Twelve impenetrable particles of unequal masses

Point particles of masses 1, 6, 6, 3, 4, 2, 6, 2, 3, 3, 3 and 6 keep that order in a hard box of length 1. H = −Σ(1/mᵢ)∂ᵢ², and ψ vanishes at every contact, so this is a billiard in a 12-simplex. Bound its ground energy E, in units of π².

Bounds are rounded outwards (lower ones down, upper ones up). Percentages come from the printed bounds.

Equal masses m are free fermions with E = 650/m, and adding mass lowers E, so 325/3 ≤ E ≤ 650.

Let s₀, …, s₁₂ be the gaps. Their product φ is positive, and its local energy Hφ/φ, whose minimum is a lower bound (Barta), is 2/(s₀s₁) + 1/(3s₁s₂) + 1/(3s₂s₃) + 2/(3s₃s₄) + 1/(2s₄s₅) + 1/(s₅s₆) + 1/(3s₆s₇) + 1/(s₇s₈) + 2/(3s₈s₉) + 2/(3s₉s₁₀) + 2/(3s₁₀s₁₁) + 1/(3s₁₁s₁₂). Apply AM–GM with the weights (8, 2, 3, 4, 3, 5, 2, 5, 3, 4, 4, 4)/47. The resulting monomial is least at s = (8, 10, 5, 7, 7, 8, 7, 7, 8, 7, 8, 8, 4)/94, so π²E ≥ 8×47³/(4⁴·5⁵·7³⁵·8⁴⁸·9³·10²⁰·12¹⁹·18³·24⁴)^(1/47), or E ≥ 134.1.

Dropping the kinetic energy of every (k + 1)-th particle turns it into a wall that may stand anywhere. A block between walls costs e/length², and by Hölder the blocks together cost at least (Σ∛e)³. Unequal blocks are triangles and tetrahedra, certified by finite elements. Their e and all cube roots are rounded down.

k | frozen particles | blocks' masses and e | cost
1 | 1, 3, 5, 7, 9, 11 | (6) 1/6; (3) 1/3; (2) 1/2; (2) 1/2; (3) 1/3; (6) 1/6 | (0.550 + 0.693 + 0.793 + 0.793 + 0.693 + 0.550)³ ≥ 67.51
1 | 2, 4, 6, 8, 10, 12 | (1) 1; (6) 1/6; (4) 1/4; (6) 1/6; (3) 1/3; (3) 1/3 | (1 + 0.550 + 0.629 + 0.550 + 0.693 + 0.693)³ ≥ 69.68
2 | 1, 4, 7, 10 | (6, 6) 5/6; (4, 2) 1.821; (2, 3) 2.062; (3, 6) 1.214 | (0.941 + 1.221 + 1.272 + 1.066)³ ≥ 91.12
2 | 2, 5, 8, 11 | (1) 1; (6, 3) 1.214; (2, 6) 1.555; (3, 3) 5/3; (6) 1/6 | (1 + 1.066 + 1.158 + 1.185 + 0.550)³ ≥ 121.9
2 | 3, 6, 9, 12 | (1, 6) 2.475; (3, 4) 1.450; (6, 2) 1.555; (3, 3) 5/3 | (1.352 + 1.131 + 1.158 + 1.185)³ ≥ 112.3
3 | 1, 5, 9 | (6, 6, 3) 3.054; (2, 6, 2) 5.418; (3, 3, 6) 3.752 | (1.450 + 1.756 + 1.553)³ ≥ 107.7
3 | 2, 6, 10 | (1) 1; (6, 3, 4) 3.381; (6, 2, 3) 4.358; (3, 6) 1.214 | (1 + 1.500 + 1.633 + 1.066)³ ≥ 140.5
3 | 3, 7, 11 | (1, 6) 2.475; (3, 4, 2) 5.043; (2, 3, 3) 5.427; (6) 1/6 | (1.352 + 1.714 + 1.757 + 0.550)³ ≥ 155.1
3 | 4, 8, 12 | (1, 6, 6) 5.220; (4, 2, 6) 3.962; (3, 3, 3) 14/3 | (1.734 + 1.582 + 1.671)³ ≥ 124.0

Each particle moves in k of its k + 1 rows, so E ≥ 67.51 + 69.68 ≥ 137.1, E ≥ (91.12 + 121.9 + 112.3)/2 ≥ 162.6 and E ≥ (107.7 + 140.5 + 155.1 + 124.0)/3 ≥ 175.7. From above, try Πsᵃ, with a power a for each gap.

gap | adjacent Σ1/m | a | Σ(1/m)/(2a − 1) | mean s
s₀ | 1 | 7/4 | 2/5 | 4.5/50.5 = 0.089
s₁ | 1 + 1/6 = 7/6 | 7/4 | 7/15 | 4.5/50.5 = 0.089
s₂ | 1/6 + 1/6 = 1/3 | 5/4 | 2/9 | 3.5/50.5 = 0.069
s₃ | 1/6 + 1/3 = 1/2 | 5/4 | 1/3 | 3.5/50.5 = 0.069
s₄ | 1/3 + 1/4 = 7/12 | 3/2 | 7/24 | 4/50.5 = 0.079
s₅ | 1/4 + 1/2 = 3/4 | 3/2 | 3/8 | 4/50.5 = 0.079
s₆ | 1/2 + 1/6 = 2/3 | 3/2 | 1/3 | 4/50.5 = 0.079
s₇ | 1/6 + 1/2 = 2/3 | 3/2 | 1/3 | 4/50.5 = 0.079
s₈ | 1/2 + 1/3 = 5/6 | 3/2 | 5/12 | 4/50.5 = 0.079
s₉ | 1/3 + 1/3 = 2/3 | 3/2 | 1/3 | 4/50.5 = 0.079
s₁₀ | 1/3 + 1/3 = 2/3 | 3/2 | 1/3 | 4/50.5 = 0.079
s₁₁ | 1/3 + 1/6 = 1/2 | 5/4 | 1/3 | 3.5/50.5 = 0.069
s₁₂ | 1/6 | 1 | 1/6 | 3/50.5 = 0.059

With Σ(2a + 1) = 50.5 and the fourth column's sum, Dirichlet's integral gives π²E ≤ 49.5×48.5×(781/180)/4. A polynomial factor improves on it:

degree | terms | E ≤ | excess over 175.7 | time
0 | 1 | 263.9 | 50% | 8 ms
1 | 13 | 261.2 | 49% | 8 ms
2 | 91 | 240.1 | 37% | 30 ms
3 | 455 | 234.9 | 34% | 0.7 s

So 175.7 ≤ E ≤ 234.9, where the lower bound is that of k = 3. The last trial state has the mean gaps (0.089, 0.093, 0.063, 0.071, 0.076, 0.082, 0.079, 0.080, 0.085, 0.080, 0.079, 0.071, 0.052).